Lehmann's and Ritz's bounds from two functions for a well between two plateaus

(a) A particle on the line has H = −d²/dx² + V with V = 2 tanh⁴x + 4 tanh²x − (1/4) tanh x (ħ²/2m = 1). E₀ < E₁ < … are its levels. Enclose E₀ and E₁ with 2 × 2 matrices.
(b) As in (a), with V = 2 tanh⁴x + 4 tanh²x − tanh x.

Bounds, including those on roots, are rounded outwards (lower ones down, upper ones up). Percentage gaps come from the rounded numbers as printed.

(a) Put t = tanh x ∈ (−1, 1), so that t′ = 1 − t² and V = 2t⁴ + 4t² − t/4, which tends to 25/4 on the left and 23/4 on the right.

Let E₂ mean the edge of the continuum if there is no third level. The Rosen–Morse potential V₀ = 35t²/4 − t/4 has levels eₙ = 35/4 − (5/2 − n)² − (1/64)/(5/2 − n)² while 5/2 − n > √2/4, and a continuum from 17/2. Since
  V − V₀ + 11/4 = 2t⁴ − 19t²/4 + 11/4 = (1 − t²)(11/4 − 2t²) ≥ 0
min–max gives E₂ ≥ 135/16 − 11/4 = 91/16 > 17/3.

Put K = H − 17/3, and take χ₁ = φ = e^(x/2) sech x and χ₂ = tφ. Then Kχ₁ = (2t⁴ + 2t² + 3t/4 − 59/12)φ and Kχ₂ = (2t⁵ − 2t³ + 7t²/4 − 11t/12 − 1)φ. Averaging over the normalized φ², (n + 2)⟨tⁿ⁺¹⟩ = n⟨tⁿ⁻¹⟩ + ⟨tⁿ⟩, so ⟨t⟩ = 1/2, ⟨t²⟩ = 1/2, ⟨t³⟩ = 3/8, ⟨t⁴⟩ = 3/8, ⟨t⁵⟩ = 5/16, ⟨t⁶⟩ = 5/16, ⟨t⁷⟩ = 35/128, ⟨t⁸⟩ = 35/128, ⟨t⁹⟩ = 63/256 and ⟨t¹⁰⟩ = 63/256. Then
  A₁₁ = (χ₁, Kχ₁) = ⟨2t⁴ + 2t² + 3t/4 − 59/12⟩ = 3/4 + 1 + 3/8 − 59/12 = −67/24
  A₁₂ = (χ₁, Kχ₂) = ⟨2t⁵ − 2t³ + 7t²/4 − 11t/12 − 1⟩ = 5/8 − 3/4 + 7/8 − 11/24 − 1 = −17/24
  A₂₂ = (χ₂, Kχ₂) = ⟨2t⁶ − 2t⁴ + 7t³/4 − 11t²/12 − t⟩ = 5/8 − 3/4 + 21/32 − 11/24 − 1/2 = −41/96
  B₁₁ = (Kχ₁, Kχ₁) = ⟨4t⁸ + 8t⁶ + 3t⁵ − 47t⁴/3 + 3t³ − 917t²/48 − 59t/8 + 3481/144⟩ = 35/32 + 5/2 + 15/16 − 47/8 + 9/8 − 917/96 − 59/16 + 3481/144 = 1543/144
  B₁₂ = (Kχ₁, Kχ₂) = ⟨4t⁹ + 5t⁶ − 47t⁵/3 + 149t³/16 − 271t²/24 + 541t/144 + 59/12⟩ = 63/64 + 25/16 − 235/48 + 447/128 − 271/48 + 541/288 + 59/12 = 2641/1152
  B₂₂ = (Kχ₂, Kχ₂) = ⟨4t¹⁰ − 8t⁸ + 7t⁷ + t⁶/3 − 11t⁵ + 323t⁴/48 + 19t³/24 − 383t²/144 + 11t/6 + 1⟩ = 63/64 − 35/16 + 245/128 + 5/48 − 55/16 + 323/128 + 19/64 − 383/288 + 11/12 + 1 = 113/144
and the overlaps are S = [[1, 1/2], [1/2, 1/2]]. A is negative definite, with determinant 1591/2304.

Write E = 17/3 − s. Ritz's det(A + sS) = 0 is 576s² − 2568s + 1591 = 0, with roots of at least 3.714 and 0.743. Lehmann's det(B + sA) = 0 is 916416s² − 4670400s + 4184095 = 0, with roots of at most 3.937 and 1.16. The latter is Ritz's method for 1/K on the vectors Kχ, and gives lower bounds on E₀ and E₁, since K has no third negative level.

So 1.729 ≤ E₀ ≤ 1.953 and 4.506 ≤ E₁ ≤ 4.924, gaps of 7.8% and 15% of the numerical spacing. The uncertified numerical values are 1.7640 and 4.6400.

(b) Put t = tanh x ∈ (−1, 1), so that t′ = 1 − t² and V = 2t⁴ + 4t² − t, which tends to 7 on the left and 5 on the right.

The Rosen–Morse potential V₀ = 204t²/25 − 24t/25 has levels eₙ = 204/25 − (12/5 − n)² − (144/625)/(12/5 − n)² while 12/5 − n > 2√3/5, and a continuum from 36/5. Since
  V − V₀ + 11/5 = 2t⁴ − 104t²/25 − t/25 + 11/5 = (1 − t)[(t + 1)[2(t + 1)(1 − t) + 4/25] + 1/25] ≥ 0
min–max gives E₂ ≥ 36/5 − 11/5 = 5.

Put K = H − 5, and take χ₁ = φ = e^(x/2) sech x and χ₂ = tφ. Then Kχ₁ = (2t⁴ + 2t² − 17/4)φ and Kχ₂ = (2t⁵ − 2t³ + t² − t/4 − 1)φ. Averaging over the normalized φ², (n + 2)⟨tⁿ⁺¹⟩ = n⟨tⁿ⁻¹⟩ + ⟨tⁿ⟩, so ⟨t⟩ = 1/2, ⟨t²⟩ = 1/2, ⟨t³⟩ = 3/8, ⟨t⁴⟩ = 3/8, ⟨t⁵⟩ = 5/16, ⟨t⁶⟩ = 5/16, ⟨t⁷⟩ = 35/128, ⟨t⁸⟩ = 35/128, ⟨t⁹⟩ = 63/256 and ⟨t¹⁰⟩ = 63/256. Then
  A₁₁ = (χ₁, Kχ₁) = ⟨2t⁴ + 2t² − 17/4⟩ = 3/4 + 1 − 17/4 = −5/2
  A₁₂ = (χ₁, Kχ₂) = ⟨2t⁵ − 2t³ + t² − t/4 − 1⟩ = 5/8 − 3/4 + 1/2 − 1/8 − 1 = −3/4
  A₂₂ = (χ₂, Kχ₂) = ⟨2t⁶ − 2t⁴ + t³ − t²/4 − t⟩ = 5/8 − 3/4 + 3/8 − 1/8 − 1/2 = −3/8
  B₁₁ = (Kχ₁, Kχ₁) = ⟨4t⁸ + 8t⁶ − 13t⁴ − 17t² + 289/16⟩ = 35/32 + 5/2 − 39/8 − 17/2 + 289/16 = 265/32
  B₁₂ = (Kχ₁, Kχ₂) = ⟨4t⁹ + 2t⁶ − 13t⁵ + 8t³ − 25t²/4 + 17t/16 + 17/4⟩ = 63/64 + 5/8 − 65/16 + 3 − 25/8 + 17/32 + 17/4 = 141/64
  B₂₂ = (Kχ₂, Kχ₂) = ⟨4t¹⁰ − 8t⁸ + 4t⁷ + 3t⁶ − 8t⁵ + 2t⁴ + 7t³/2 − 31t²/16 + t/2 + 1⟩ = 63/64 − 35/16 + 35/32 + 15/16 − 5/2 + 3/4 + 21/16 − 31/32 + 1/4 + 1 = 43/64
and the overlaps are S = [[1, 1/2], [1/2, 1/2]]. A is negative definite, with determinant 3/8.

Write E = 5 − s. Ritz's det(A + sS) = 0 is 2s² − 7s + 3 = 0, with roots of at least 3 and 0.5. Lehmann's det(B + sA) = 0 is 1536s² − 6064s + 2909 = 0, with roots of at most 3.39 and 0.559.

So 1.610 ≤ E₀ ≤ 2.000 and 4.441 ≤ E₁ ≤ 4.500, gaps of 14% and 2.1% of the numerical spacing. The uncertified numerical values are 1.6997 and 4.4748.